Certified correlations of a spin-½ Heisenberg strip with four sites and three squares per cell

Each cell n ∈ ℤ has spins aₙ, bₙ, cₙ and dₙ of length ½ (ħ = 1), and

H = Σₙ [aₙ·bₙ + aₙ·dₙ + bₙ·aₙ₊₁ + dₙ·aₙ₊₁ + bₙ·cₙ + cₙ·dₙ].

Bound the mean of O = bₙ·cₙ, averaged over n, in every ground state, and then other correlations.

Bounds, including those on probabilities, are rounded outwards (lower ones down, upper ones up). Widths and probabilities come from the printed bounds.

The spectrum of O runs from −0.75 to 0.25. A matrix-product state of bond dimension χ = 48 has energy at most U = −2.2773 per cell. A ground state of H is a trial state for H + tΣₙO, so if that operator's energy is at least L(t), then t⟨O⟩ ≥ L(t) − U.

For t = 2, that operator is the sum of the translates of

K = a₁·b₁ + a₁·d₁ + b₁·a₂ + d₁·a₂ + 3 b₁·c₁ + c₁·d₁.

The sectors of K begin at −3.6161 for total spin ½, −1.959 for 3/2 and 2 for 5/2. The lowest is a root of 4λ³ + 16λ² + 5λ − 2. So ⟨O⟩ ≥ (−3.617 + 2.2773)/2 ≥ −0.670.

For t = −1, take

K = a₂·b₂ + a₂·d₂ + b₁·a₂ + d₁·a₂ + 0.5 c₁·d₁ + 0.5 c₂·d₂.

The sectors of K begin at −2.0361 for total spin ½, −1.717 for 3/2, −1.281 for 5/2 and 1.25 for 7/2. The lowest is a root of 256λ⁴ + 640λ³ + 160λ² − 168λ − 3. So ⟨O⟩ ≤ (−2.037 + 2.2773)/(−1) ≤ −0.240.

Averaged over translations, any state's density matrix on the consecutive sites a₁, b₁, c₁, d₁, a₂, b₂, c₂, d₂, a₃, b₃, c₃ (written a₁…c₃) has equal marginals on its first and last seven spins. Minimizing the energy over all such matrices, at round values of t picked with hindsight from the optimization below, gives:

t | L(t) | ⟨O⟩
−1 | −1.963 | ≤ −0.314
−0.5 | −2.118 | ≤ −0.318
−0.2 | −2.2391 | ≤ −0.191
0.5 | −2.588 | ≥ −0.622
1 | −2.877 | ≥ −0.600
2 | −3.513 | ≥ −0.618

With t optimized for each side, and shown rounded, the interval closes as follows. Each row rests on separate certificates, which are not printed. Widths are fractions of the operator's spectral range.

best cluster tried of each length, by L(0) | L(0) | best t (lower, upper) | ⟨O⟩ | width | time
a₁…a₂ | −2.50001 | 2.45, −1.332 | −0.668 to −0.089 | 58% | 0.04 s
a₁…b₂ | −2.50001 | 2.44, −1.47 | −0.668 to −0.169 | 50% | 0.06 s
b₁…d₂ | −2.406 | 1.88, −1.016 | −0.662 to −0.241 | 42% | 0.07 s
a₁…d₂ | −2.406 | 1.868, −1.049 | −0.656 to −0.252 | 40% | 0.1 s
a₁…a₃ | −2.344 | 1.1, −0.76 | −0.608 to −0.303 | 31% | 0.2 s
a₁…b₃ | −2.336 | 1.02, −0.745 | −0.602 to −0.320 | 28% | 0.6 s
a₁…c₃ | −2.331 | 0.97, −0.68 | −0.600 to −0.327 | 27% | 2 s

Without any U, a₁…c₃ allows −0.75 to 0.25; with U = −1.49999 (χ = 1), −0.75 to 0.133; with U = −2 (χ = 2), −0.723 to −0.086; with U = −2.25 (χ = 4), −0.624 to −0.291.

The same method bounds other means. The last two columns, from the density matrix that gives L(0) and from the trial state, are uncertified.

operator | spectral range | proved on a₁…c₃ | width | at L(0) | trial state
aₙ·bₙ | 1 | −0.495 to −0.185 | 31% | −0.345 | −0.336
bₙ·aₙ₊₁ | 1 | −0.495 to −0.185 | 31% | −0.345 | −0.334
bₙ·cₙ | 1 | −0.600 to −0.327 | 27% | −0.475 | −0.468
aₙ·cₙ | 1 | 0.143 to 0.249 | 11% | 0.217 | 0.213
bₙ·dₙ | 1 | 0.224 to 0.25 | 2.6% | 0.250 | 0.250
cₙ·aₙ₊₁ | 1 | 0.143 to 0.249 | 11% | 0.217 | 0.213
dₙ·bₙ₊₁ | 1 | 0.077 to 0.225 | 15% | 0.166 | 0.149
cₙ·bₙ₊₁ | 1 | −0.305 to −0.022 | 28% | −0.160 | −0.142
dₙ·cₙ₊₁ | 1 | −0.305 to −0.022 | 28% | −0.160 | −0.141

These averages over n have consequences. The spins bₙ and cₙ are entangled for at least some n, as −0.327 < −0.25, the limit for separable states, and form a singlet with mean probability 57.7 to 85.0%.